Forces and potentials from energy bounds for ¹A₁, ³T₂ and ¹T₂ in He₅⁸⁺ (centred tetrahedron, R = 1.25 bohr)

Two electrons move in the continuum around fixed nuclei: He(2), He(3), He(4) and He(5) form a regular tetrahedron, at a distance R from He(1) at its centre, where R = 1.25. In atomic units Ĥ = h₁ + h₂ + 1/r₁₂, with h = −∇²/2 − 2/r_He(1) − 2/r_He(2) − 2/r_He(3) − 2/r_He(4) − 2/r_He(5). Energies omit the nuclear repulsion, 4·4/1.25 + 6·4/2.0412 ≈ 24.558. The point group is Td, with He(1) at (0, 0, 0) and He(2) at (0.72, 0.72, 0.72) and the others placed by symmetry. In each of the sectors ¹A₁ (totally symmetric), ³T₂ (transforming like z) and ¹T₂, the levels are E₀ ≤ E₁ ≤ …, with each multiplet counted once. What does an enclosure of E₀ prove about the exact state?

Bounds are rounded outwards (lower ones and ρ down, upper ones up), and the factor 2λ + 2c − s is rounded up. Relative widths come from the printed numbers.

Certified lower bounds on the levels of h include −8.417 (1a₁), −6.461 (1t₂), −5.559 (2a₁) and −4.532 (2t₂). Their sums bound the levels of Ĥ, as the repulsion is positive. Bazley's projection, 1/r₁₂ ≥ (Q r₁₂ Q)⁻¹ with Q spanned by the pairs of 35 orbitals, restores part of it:

sector | some low configurations without repulsion | Bazley's E₀ ≥ | Bazley's E₁ ≥
¹A₁ | (1a₁)² −16.834, 1a₁ 2a₁ −13.976, (1t₂)² −12.922 | −15.713 | −13.061
³T₂ | 1a₁ 1t₂ −14.878, 1a₁ 2t₂ −12.949, 1t₂ 2a₁ −12.020 | −14.176 | −12.274
¹T₂ | 1a₁ 1t₂ −14.878, 1a₁ 2t₂ −12.949, (1t₂)² −12.922 | −14.005 | −12.273

A normalized ψ of K correlated Gaussians has λ = ⟨Ĥ⟩ and r = (Ĥ − λ)ψ. Even with half its kinetic energy, h is certified to stay above −11.3. So with T the electrons' kinetic energy and any s > 0, Ĥ + c ≥ (T + s)/2 for c = 22.6 + s/2. Given ρ ≤ E₁ and μ ≥ ⟨r|(Ĥ + c)⁻¹|r⟩, the weighted Temple inequality bounds λ − E₀ by ε = μ(ρ + c)/(ρ − λ). Where Bazley's bound on E₀ is closer, ε is the distance to that. The part χ of ψ orthogonal to the exact state lies above ρ and has ⟨χ|Ĥ − E₀|χ⟩ ≤ ε, so ‖χ‖² ≤ b = ε/(ρ − λ) and ⟨χ|T|χ⟩ ≤ τ = 2ε + (2λ + 2c − s)b. By hydrogen's inequality ⟨χ|1/r|χ⟩ ≤ ‖χ‖‖∇χ‖, its 1/r₁₂ is at most √(bτ), and its Σ1/r over both electrons twice that. For an operator A ≥ 0, √⟨A⟩ obeys the triangle inequality, so the exact mean lies between the two values (√⟨ψ|A|ψ⟩ ± √⟨χ|A|χ⟩)², once the larger is divided by 1 − b. Each step is rounded outwards, with μ covering the rounding of λ, and each ± has one more unit in its last digit for the rounding of the root before it. Each Σ1/r is averaged over equivalent centres.

¹A₁ has ρ = −13.061, s = 5 and c = 25.1. Some smaller bases give:

K | λ | μ | ε | b | τ | √(T in ψ) ± √τ | exact T
8 | −15.635 | 0.0299 | 0.078 | 0.0304 | 0.580 | 1.978 ± 0.763 | [1.4, 7.8]
16 | −15.6467 | 0.00601 | 0.0280 | 0.0109 | 0.208 | 1.981 ± 0.458 | [2.3, 6.1]
32 | −15.64907 | 0.000760 | 0.00354 | 0.00137 | 0.0262 | 1.982 ± 0.163 | [3.3, 4.7]

At K = 64 (61 s), λ = −15.649337 and μ = 6.63×10⁻⁵. Rounding up, ε = 0.000309, b = 0.000309/2.588337 = 0.000120, τ = 2·0.000309 + 13.91·0.000120 = 0.00229 and √(bτ) = 0.000525.

A | mean in ψ | its root ± √(bound in χ) | exact mean | relative width
T | 3.92919 | 1.9822 ± 0.0480 | [3.74, 4.13] | 9.9%
1/r₁₂ | 1.07901 | 1.0388 ± 0.0231 | [1.031, 1.128] | 9.0%
Σ1/r_He(1) | 3.65098 | 1.9108 ± 0.0326 | [3.52, 3.78] | 7.1%
Σ1/r_He(2) | 1.66945 | 1.2921 ± 0.0326 | [1.58, 1.76] | 11%

³T₂ has ρ = −12.274, s = 5 and c = 25.1. Some smaller bases give:

K | λ | μ | ε | b | τ | √(T in ψ) ± √τ | exact T
16 | −14.1589 | 0.00924 | 0.0171 | 0.00908 | 0.188 | 2.202 ± 0.435 | [3.1, 7.1]
32 | −14.16264 | 0.00135 | 0.00917 | 0.00486 | 0.101 | 2.203 ± 0.319 | [3.5, 6.4]
64 | −14.16315 | 0.000174 | 0.00119 | 0.000630 | 0.0131 | 2.203 ± 0.116 | [4.3, 5.4]

At K = 128 (78 s), λ = −14.163219 and μ = 2.28×10⁻⁵. Rounding up, ε = 0.000155, b = 0.000155/1.889219 = 8.21×10⁻⁵, τ = 2·0.000155 + 16.88·8.21×10⁻⁵ = 0.00170 and √(bτ) = 0.000374.

A | mean in ψ | its root ± √(bound in χ) | exact mean | relative width
T | 4.85487 | 2.2034 ± 0.0414 | [4.67, 5.04] | 7.6%
1/r₁₂ | 0.69351 | 0.8328 ± 0.0195 | [0.661, 0.727] | 9.5%
Σ1/r_He(1) | 2.82659 | 1.6812 ± 0.0275 | [2.73, 2.92] | 6.7%
Σ1/r_He(2) | 1.75730 | 1.3256 ± 0.0275 | [1.68, 1.84] | 9.1%

¹T₂ has ρ = −12.273, s = 5 and c = 25.1. Some smaller bases give:

K | λ | μ | ε | b | τ | √(T in ψ) ± √τ | exact T
16 | −13.960 | 0.0159 | 0.045 | 0.0267 | 0.552 | 2.232 ± 0.744 | [2.2, 9.1]
32 | −13.9663 | 0.00259 | 0.0197 | 0.0117 | 0.242 | 2.233 ± 0.493 | [3.0, 7.6]
64 | −13.96732 | 0.000318 | 0.00241 | 0.00143 | 0.0296 | 2.233 ± 0.174 | [4.2, 5.9]

At K = 128 (74 s), λ = −13.967433 and μ = 4.79×10⁻⁵. Rounding up, ε = 0.000363, b = 0.000363/1.694433 = 0.000215, τ = 2·0.000363 + 17.27·0.000215 = 0.00444 and √(bτ) = 0.000978.

A | mean in ψ | its root ± √(bound in χ) | exact mean | relative width
T | 4.98702 | 2.2332 ± 0.0668 | [4.69, 5.30] | 12%
1/r₁₂ | 0.83993 | 0.9165 ± 0.0314 | [0.78, 0.90] | 14%
Σ1/r_He(1) | 2.88246 | 1.6978 ± 0.0444 | [2.73, 3.04] | 11%
Σ1/r_He(2) | 1.75368 | 1.3243 ± 0.0444 | [1.63, 1.88] | 14%

The total energy E is E₀ ∈ [λ − ε, λ] plus the centres' own [24.5575, 24.5576]. The virial theorem gives the force on a uniform stretch, −R dE/dR = E + ⟨T⟩:

state | E | E + ⟨T⟩ | dE/dR | the frame tends to
¹A₁ | [8.9078, 8.9083] | [12.6478, 13.0383] | [−10.44, −10.11] | expand
³T₂ | [10.3941, 10.3944] | [15.0641, 15.4344] | [−12.35, −12.05] | expand
¹T₂ | [10.5897, 10.5902] | [15.2797, 15.8902] | [−12.72, −12.22] | expand

The exact means are ordered (with overlapping ones in braces) as follows.
T: ¹A₁ < {³T₂, ¹T₂}
1/r₁₂: ³T₂ < ¹T₂ < ¹A₁
Σ1/r_He(1): {³T₂, ¹T₂} < ¹A₁
Σ1/r_He(2): {¹A₁, ¹T₂, ³T₂}